Casimir bounds for Fe₇ as a triangulated polyhedron with 7 vertices

All 7 sites are Fe³⁺ (s = 5/2). H = Σ J Sᵢ·Sⱼ over 15 bonds (model values, cm⁻¹):
J = 10 on 1–2, 1–4, 1–6, 2–3, 2–4, 2–6, 2–7, 3–4, 3–7, 4–5, 4–6, 4–7, 5–6, 5–7, 6–7
Bound E₀, the lowest of its 279,936 energies, by splitting H into solvable pieces.

Bounds are rounded outwards (lower ones down, upper ones up). Gaps, the slack and its shares come from the printed numbers.

If H is a sum of pieces, E₀ is at least the sum of their lowest eigenvalues. S(A) sums the spins on the sites A, so S(A)² = Σ s(s+1) + 2Σ Sᵢ·Sⱼ. Two such spins of sizes a and b, coupled to c (written a ⊗ b → c), have S(A)·S(B) = [c(c+1) − a(a+1) − b(b+1)]/2. Images are under the 6 symmetries generated by (2 6)(3 5) and (1 3)(6 7).

Minimizing each bond, E₀ ≥ −15×10×(5/2)×(5/2 + 1) = −1312.5. That would need S₄·S(1,2,3,5,6,7) = −6×8.75 = −52.5, below its minimum −40.

A star is a site with some of its neighbours. A linear program shares the couplings among stars:
  5 S₄·S(1,2,3,5,6,7) ≥ −5×(5/2)×(15 + 1) = −200
  5 S₂·S(1,3,4,6,7) ≥ −5×(5/2)×(25/2 + 1) = −168.75; likewise S₆·S(1,2,4,5,7) and S₇·S(2…6)
  5 S₁·S(2,4,6) ≥ −5×(5/2)×(15/2 + 1) = −106.25; likewise S₃·S(2,4,7) and S₅·S(4,6,7)
Pairs in several pieces get their full J: 2×5 = 10 on 1–2, 1–4, 2–4, 2–6 (and pairs equivalent by symmetry). So E₀ ≥ −200 − 3×168.75 − 3×106.25 = −1025. No weights do better: ⟨Sᵢ·Sⱼ⟩ = −175/24 on 1–2, 1–6, 2–3, 3–7, 5–6, 5–7; −20/3 on 1–4, 2–4, 3–4, 4–5, 4–6, 4–7; −6.25 on 2–6, 2–7, 6–7 obeys all such inequalities at this energy. But it makes S(1,2,4,6)² = 35 + 2×(−2×175/24 − 3×20/3 − 6.25) = −140/3, below its minimum 0.

Adding triangles and tetrahedra:
  2.5 S(1,2,4,6)² ≥ 0; likewise S(2,3,4,7)² and S(4,5,6,7)²
  5 S₄·S(1,3,5) ≥ −5×(5/2)×(15/2 + 1) = −106.25
  2.5 S(1,2,6)² ≥ 2.5×(1/2)×(3/2) = 1.875; likewise S(2,3,7)² and S(5,6,7)²
Pairs in several pieces get their full J: 2×5 = 10 on 1–2, 1–4, 2–4, 2–6 (and pairs equivalent by symmetry). Subtract the squares' s(s+1) terms, 52.5×8.75 = 459.375. So E₀ ≥ −106.25 + 3×1.875 − 459.375 = −560. Bicliques such as S(2,4)·S(1,3,6,7) gain nothing.

S(A)², S(B)² and S(A)·S(B) commute, so mixed pieces are solvable too, bonded or not:
  5.8 S₄·S(1,2,3,5,6,7) + 1.5 S(1,2,3,5,6,7)² is least at 5/2 ⊗ 4 → 3/2: 5.8×(−12.5) + 1.5×20 = −42.5
  3.1 S₂·S(1,3,4,6,7) + 0.7 S(1,3,4,6,7)² is least at 5/2 ⊗ 11/2 → 3: 3.1×(−16.25) + 0.7×35.75 = −25.35 [3 images]
  −2.9 S₁·S(3,5,7) + S(3,5,7)² is least at 5/2 ⊗ 7/2 → 6: −2.9×8.75 + 15.75 = −9.625 [3 images]
  −0.6 S(1,2)·S(5,7) + 0.25 S(1,2)² + 0.25 S(5,7)² is least at 5 ⊗ 5 → 10: −0.6×25 + 0.25×30 + 0.25×30 = 0 [3 images]
  −1.7 S₂·S(4,5) + 0.7 S(4,5)² is least at 5/2 ⊗ 3 → 11/2: −1.7×7.5 + 0.7×12 = −4.35 [3 images]
Pairs in several pieces get their full J: 3.1 + 3 + 2 + 1.4 + 0.5 = 10 on 1–2; 3 + 2 + 1.4 − 0.6 − 2×2.9 = 0 on 1–3; 5.8 + 3×1.4 = 10 on 1–4; 3 + 2×1.4 − 2×0.6 − 1.7 − 2.9 = 0 on 1–7; 5.8 + 3.1 + 2×1.4 − 1.7 = 10 on 2–4; 2×3.1 + 3 + 1.4 − 0.6 = 10 on 2–6 (and pairs equivalent by symmetry). Subtract the squares' s(s+1) terms, 35.7×8.75 = 312.375. So E₀ ≥ −42.5 − 3×25.35 − 3×9.625 − 3×4.35 − 312.375 = −472.85.

Any state's mean energy bounds E₀ from above. A collinear state with 2, 4, 5 down frustrates 1–6, 2–4, 3–7, 4–5, 6–7 and gives −10×62.5 + 5×62.5 = −312.5. In a coupled state Sᵢ acts as gᵢS(A) (projection theorem), with g = 1 at first. Joining A to B adds the energy K times the product S(A)·S(B), where K = Σ J gᵢgⱼ over the bonds between them:
  Align S(1,5) to 5: g = 1/2.
  S₂ with S₇, 5/2 ⊗ 5/2 → 4: product (20 − 8.75 − 8.75)/2 = 1.25, K = 10, energy 12.5; g scales by 1/2 and 1/2.
  S(2,7) with S₃, 4 ⊗ 5/2 → 3/2: product (3.75 − 20 − 8.75)/2 = −12.5, K = 2×10×(1/2) = 10, energy −125; g scales by (20 − 12.5)/3.75 = 2 and −1.
  S(2,3,7) with S₆, 3/2 ⊗ 5/2 → 1: product (2 − 3.75 − 8.75)/2 = −5.25, K = 2×10 = 20, energy −105; g scales by (3.75 − 5.25)/2 = −3/4 and 7/4.
  S(2,3,6,7) with S₄, 1 ⊗ 5/2 → 7/2: product (15.75 − 2 − 8.75)/2 = 2.5, K = 2×10×(−3/4) + 10×(3/4) + 10×(7/4) = 10, energy 25; g scales by (2 + 2.5)/15.75 = 2/7 and 5/7.
  S(1,5) with S(2,3,4,6,7), 5 ⊗ 7/2 → 3/2: product (3.75 − 30 − 15.75)/2 = −21, K = 2×10×(−3/14)×(1/2) + 2×10×(1/2)×(5/7) + 2×10×(1/2)×(1/2) = 10, energy −210.
So E₀ ≤ 12.5 − 125 − 105 + 25 − 210 = −402.5, with S = 3/2.

method | certified E₀ | relative gap to −440.51
15 bonds | ≥ −1312.50 | 198%
+ 147 stars | ≥ −1025.00 | 133%
+ 17 triangles and tetrahedra | ≥ −560.00 | 27%
+ 45 bicliques | ≥ −560.00 | 27%
13 pieces as above | ≥ −472.85 | 7.3%
best mixed pieces found (<0.1 s) | ≥ −472.20 | 7.2%
SDP, ⟨O†O⟩ ≥ 0 for O linear in the spins (6 moments, <0.1 s) | ≥ −511.88 | 16%
SDP, O quadratic (56 moments, <0.1 s) | ≥ −452.06 | 2.6%
collinear | ≤ −312.50 | 29%
coupled | ≤ −402.50 | 8.6%
matrix-product state (80 multiplets kept, S = 3/2, 3 s) | ≤ −440.51 | 0

Uncertified ⟨Sᵢ·Sⱼ⟩, averaged over images, in the matrix-product state (coupled state in brackets): −3.73 (−3.08) on 1–2, −5.60 (−4.38) on 1–4, 1.44 (0.21) on 2–4, −3.05 (−3.08) on 2–6. The last split's slack, −440.51 + 472.85 = 32.34, divides among its pieces by how far their means in that state (from unrounded correlations) exceed their minima:
piece | mean | minimum | share with images
−2.9 S₁·S(3,5,7) + S(3,5,7)² | −5.8 | −9.625 | 35%
3.1 S₂·S(1,3,4,6,7) + 0.7 S(1,3,4,6,7)² | −22.7 | −25.35 | 25%
−0.6 S(1,2)·S(5,7) + 0.25 S(1,2)² + 0.25 S(5,7)² | 2.27 | 0 | 21%
−1.7 S₂·S(4,5) + 0.7 S(4,5)² | −2.3 | −4.35 | 19%
5.8 S₄·S(1,2,3,5,6,7) + 1.5 S(1,2,3,5,6,7)² | −42.49998 | −42.5 | <0.5%